Casimir bounds for spins 1/2 on a polyhedron of 1 triangle, 6 quadrilaterals and 3 pentagons

All 13 sites have spin s = 1/2. H = Σ J Sᵢ·Sⱼ over 21 bonds:
J = 1 on the path 1–2–…–13, 1–3, 1–10, 2–11, 4–10, 4–11, 5–8, 6–12, 7–13, 9–13
Bound E₀, the lowest of its 8192 energies, by splitting H into solvable pieces.

Bounds are rounded outwards (lower ones down, upper ones up). Gaps, the slack and its shares come from the printed numbers.

If H is a sum of pieces, E₀ is at least the sum of their lowest eigenvalues. S(A) sums the spins on the sites A, so S(A)² = Σ s(s+1) + 2Σ Sᵢ·Sⱼ. Two such spins of sizes a and b, coupled to c (written a ⊗ b → c), have S(A)·S(B) = [c(c+1) − a(a+1) − b(b+1)]/2. Images are under the 6 symmetries generated by (1 2)(6 8)(9 12)(10 11) and (2 3)(4 11)(5 12)(8 13).

Minimizing each bond, E₀ ≥ −21×(1/2)×(1/2 + 1) = −15.75. That would need S₄·S(3,5,10,11) = −4×0.75 = −3, below its minimum −1.5.

A star is a site with some of its neighbours. A linear program shares the couplings among stars:
  0.5 S₄·S(3,5,10,11) ≥ −0.5×(1/2)×(2 + 1) = −0.75; likewise S₁₀·S(1,4,9,11) and S₁₁·S(2,4,10,12)
  0.5 S₁·S(2,3,10) ≥ −0.5×(1/2)×(3/2 + 1) = −0.625; likewise S₂·S(1,3,11) and S₃·S(1,2,4)
  0.5 S₅·S(4,6,8) ≥ −0.5×(1/2)×(3/2 + 1) = −0.625; likewise S₉·S(8,10,13) and S₁₂·S(6,11,13)
  0.5 S₆·S(5,7,12) ≥ −0.5×(1/2)×(3/2 + 1) = −0.625; likewise S₈·S(5,7,9) and S₁₃·S(7,9,12)
  0.5 S₇·S(6,8,13) ≥ −0.5×(1/2)×(3/2 + 1) = −0.625
Pairs in several pieces get their full J: 2×0.5 = 1 on 1–2, 1–10, 4–5, 4–10, 5–6, 6–7 (and pairs equivalent by symmetry). So E₀ ≥ −3×0.75 − 3×0.625 − 3×0.625 − 3×0.625 − 0.625 = −8.5. No weights do better: ⟨Sᵢ·Sⱼ⟩ = −1/3 on 1–2, 1–3, 2–3; −7/12 on 1–10, 2–11, 3–4; −5/12 on 4–5, 5–6, 5–8, 6–7, 6–12, 7–8, 7–13, 8–9, 9–10, 9–13, 11–12, 12–13; −0.25 on 4–10, 4–11, 10–11 obeys all such inequalities at this energy. But it makes S(1,2,3)² = 2.25 + 2×(−3×1/3) = 0.25, below its minimum 0.75.

Adding triangles:
  0.5 S₄·S(3,5,10) ≥ −0.5×(1/2)×(3/2 + 1) = −0.625 [6 images]
  S₆·S(5,7,12) ≥ −(1/2)×(3/2 + 1) = −1.25; likewise S₈·S(5,7,9) and S₁₃·S(7,9,12)
  0.5 S(1,2,3)² ≥ 0.5×(1/2)×(3/2) = 0.375
Pairs in several pieces get their full J: 2×0.5 = 1 on 1–10, 4–5, 4–10 (and pairs equivalent by symmetry). Subtract the squares' s(s+1) terms, 1.5×0.75 = 1.125. So E₀ ≥ −6×0.625 − 3×1.25 + 0.375 − 1.125 = −8.25. Bicliques such as S(1,4)·S(3,10) gain nothing.

S(A)², S(B)² and S(A)·S(B) commute, so mixed pieces are solvable too, bonded or not:
  (4/9) S₄·S(3,5,10,11) + (1/18) S(3,5,10,11)² is least at 1/2 ⊗ 2 → 3/2: (4/9)×(−3/2) + (1/18)×6 = −1/3 [3 images]
  (3/7) S₁·S(2,3,10) + (1/14) S(2,3,10)² is least at 1/2 ⊗ 3/2 → 1: (3/7)×(−5/4) + (1/14)×(15/4) = −15/56 [3 images]
  (3/7) S₅·S(4,6,8) ≥ −(3/7)×(1/2)×(3/2 + 1) = −15/28; likewise S₉·S(8,10,13) and S₁₂·S(6,11,13)
  (4/7) S₆·S(5,7,12) ≥ −(4/7)×(1/2)×(3/2 + 1) = −5/7; likewise S₈·S(5,7,9) and S₁₃·S(7,9,12)
  (3/7) S₇·S(6,8,13) ≥ −(3/7)×(1/2)×(3/2 + 1) = −15/28
  (4/63) S(1,9,10)² ≥ (4/63)×(1/2)×(3/2) = 1/21; likewise S(2,11,12)² and S(3,4,5)²
  −(16/63) S₁·S₄ ≥ −(16/63)×(1/2)×(1/2) = −4/63; likewise S₁·S₁₁, S₂·S₄, S₂·S₁₀, S₃·S₁₀ and S₃·S₁₁
  −(5/21) S₁·S₉ ≥ −(5/21)×(1/2)×(1/2) = −5/84; likewise S₂·S₁₂ and S₃·S₅
  −(1/9) S₄·S₉ ≥ −(1/9)×(1/2)×(1/2) = −1/36; likewise S₄·S₁₂, S₅·S₁₀, S₅·S₁₁, S₉·S₁₁ and S₁₀·S₁₂
Pairs in several pieces get their full J: 2×3/7 + 1/7 = 1 on 1–2; 1/7 + 1/9 − 16/63 = 0 on 1–4; 8/63 + 1/9 − 5/21 = 0 on 1–9; 4/9 + 3/7 + 8/63 = 1 on 1–10, 4–5; 1/9 − 1/9 = 0 on 4–9; 2×4/9 + 1/9 = 1 on 4–10; 4/7 + 3/7 = 1 on 5–6, 6–7 (and pairs equivalent by symmetry). Subtract the squares' s(s+1) terms, (79/42)×(3/4) = 79/56. So E₀ ≥ −3×1/3 − 3×15/56 − 3×15/28 − 3×5/7 − 15/28 + 3×1/21 − 6×4/63 − 3×5/84 − 6×1/36 − 79/56 = −97/12.

Any state's mean energy bounds E₀ from above. A collinear state with 2, 3, 5, 7, 9, 10, 12 down frustrates 2–3, 4–11, 9–10 and gives −18×0.25 + 3×0.25 = −3.75. In a coupled state Sᵢ acts as gᵢS(A) (projection theorem), with g = 1 at first. Joining A to B adds the energy K times the product S(A)·S(B), where K = Σ J gᵢgⱼ over the bonds between them:
  Align S(2,4) to 1: g = 1/2.
  Align S(5,7,12) to 3/2: g = 1/3.
  Align S(8,13) to 1: g = 1/2.
  S(5,7,12) with S₆, 3/2 ⊗ 1/2 → 1: product (2 − 3.75 − 0.75)/2 = −1.25, K = 3×1×(1/3) = 1, energy −1.25; g scales by (3.75 − 1.25)/2 = 5/4 and −1/4.
  S(5,6,7,12) with S₉, 1 ⊗ 1/2 → 3/2: product (3.75 − 2 − 0.75)/2 = 0.5, K = 0, energy 0; g scales by (2 + 0.5)/3.75 = 2/3 and 1/3.
  S(2,4) with S₁₁, 1 ⊗ 1/2 → 1/2: product (0.75 − 2 − 0.75)/2 = −1, K = 2×1×(1/2) = 1, energy −1; g scales by (2 − 1)/0.75 = 4/3 and −1/3.
  S(5,6,7,9,12) with S(8,13), 3/2 ⊗ 1 → 1/2: product (0.75 − 3.75 − 2)/2 = −2.5, K = 4×1×(5/18)×(1/2) + 2×1×(1/3)×(1/2) = 8/9, energy −20/9; g scales by (3.75 − 2.5)/0.75 = 5/3 and −2/3.
  S₁ with S(5…9,12,13), 1/2 ⊗ 1/2 → 1: product (2 − 0.75 − 0.75)/2 = 0.25, K = 0, energy 0; g scales by 1/2 and 1/2.
  S(2,4,11) with S₃, 1/2 ⊗ 1/2 → 0: product (0 − 0.75 − 0.75)/2 = −0.75, K = 2×1×(2/3) = 4/3, energy −1.
  S(1,5…9,12,13) with S₁₀, 1 ⊗ 1/2 → 1/2: product (0.75 − 2 − 0.75)/2 = −1, K = 1×(1/2) + 1×(5/18) = 7/9, energy −7/9.
So E₀ ≤ −1.25 − 2×1 − 20/9 − 7/9 = −6.25, with S = 1/2 carried by S(1,5…10,12,13).

method | certified E₀ | relative gap to −6.9068
21 bonds | ≥ −15.7500 | 128%
+ 73 stars | ≥ −8.5000 | 23%
+ 2 triangles | ≥ −8.2500 | 19%
+ 6 bicliques | ≥ −8.2500 | 19%
31 pieces as above | ≥ −8.0834 | 17%
best mixed pieces found on pairs, ≤ 6 connected sites, stars or bicliques (<0.1 s) | ≥ −7.7956 | 13%
SDP, ⟨O†O⟩ ≥ 0 for O linear in the spins (20 moments, <0.1 s) | ≥ −12.0758 | 75%
SDP, O quadratic (414 moments, 0.3 s) | ≥ −7.0627 | 2.3%
collinear | ≤ −3.7500 | 46%
coupled | ≤ −6.2500 | 9.5%
diagonalization (blocks ≤ 572, 0.1 s) | −6.9069 to −6.9068 | 0

Uncertified ⟨Sᵢ·Sⱼ⟩, averaged over images, in the ground state (coupled state in brackets): −0.201 (−0.167) on 1–2, −0.571 (−0.500) on 1–10, −0.155 (−0.093) on 4–5, −0.197 (−0.167) on 4–10, −0.397 (−0.394) on 5–6, −0.384 (−0.370) on 6–7. The last split's slack, −6.9068 + 8.0834 = 1.1766, divides among its pieces by how far their means in that state (from unrounded correlations) exceed their minima:
piece | mean | minimum | share with images
(3/7) S₅·S(4,6,8) | −0.407 | −15/28 | 33%
−(16/63) S₁·S₄ | −0.0325 | −4/63 | 16%
−(1/9) S₄·S₉ | −0.0005 | −1/36 | 14%
(4/7) S₆·S(5,7,12) | −0.673 | −5/7 | 11%
−(5/21) S₁·S₉ | −0.027 | −5/84 | 8%
(4/9) S₄·S(3,5,10,11) + (1/18) S(3,5,10,11)² | −0.311 | −1/3 | 6%
(3/7) S₁·S(2,3,10) + (1/14) S(2,3,10)² | −0.249 | −15/56 | 5%
(4/63) S(1,9,10)² | 0.065 | 1/21 | 4%
(3/7) S₇·S(6,8,13) | −0.494 | −15/28 | 4%
Rounding makes the shares total 101%.

Diagonalization finds S = 1/2 for the ground state. It puts other total spins, led by 3/2, above −5.8190, so at least 1.0878 higher.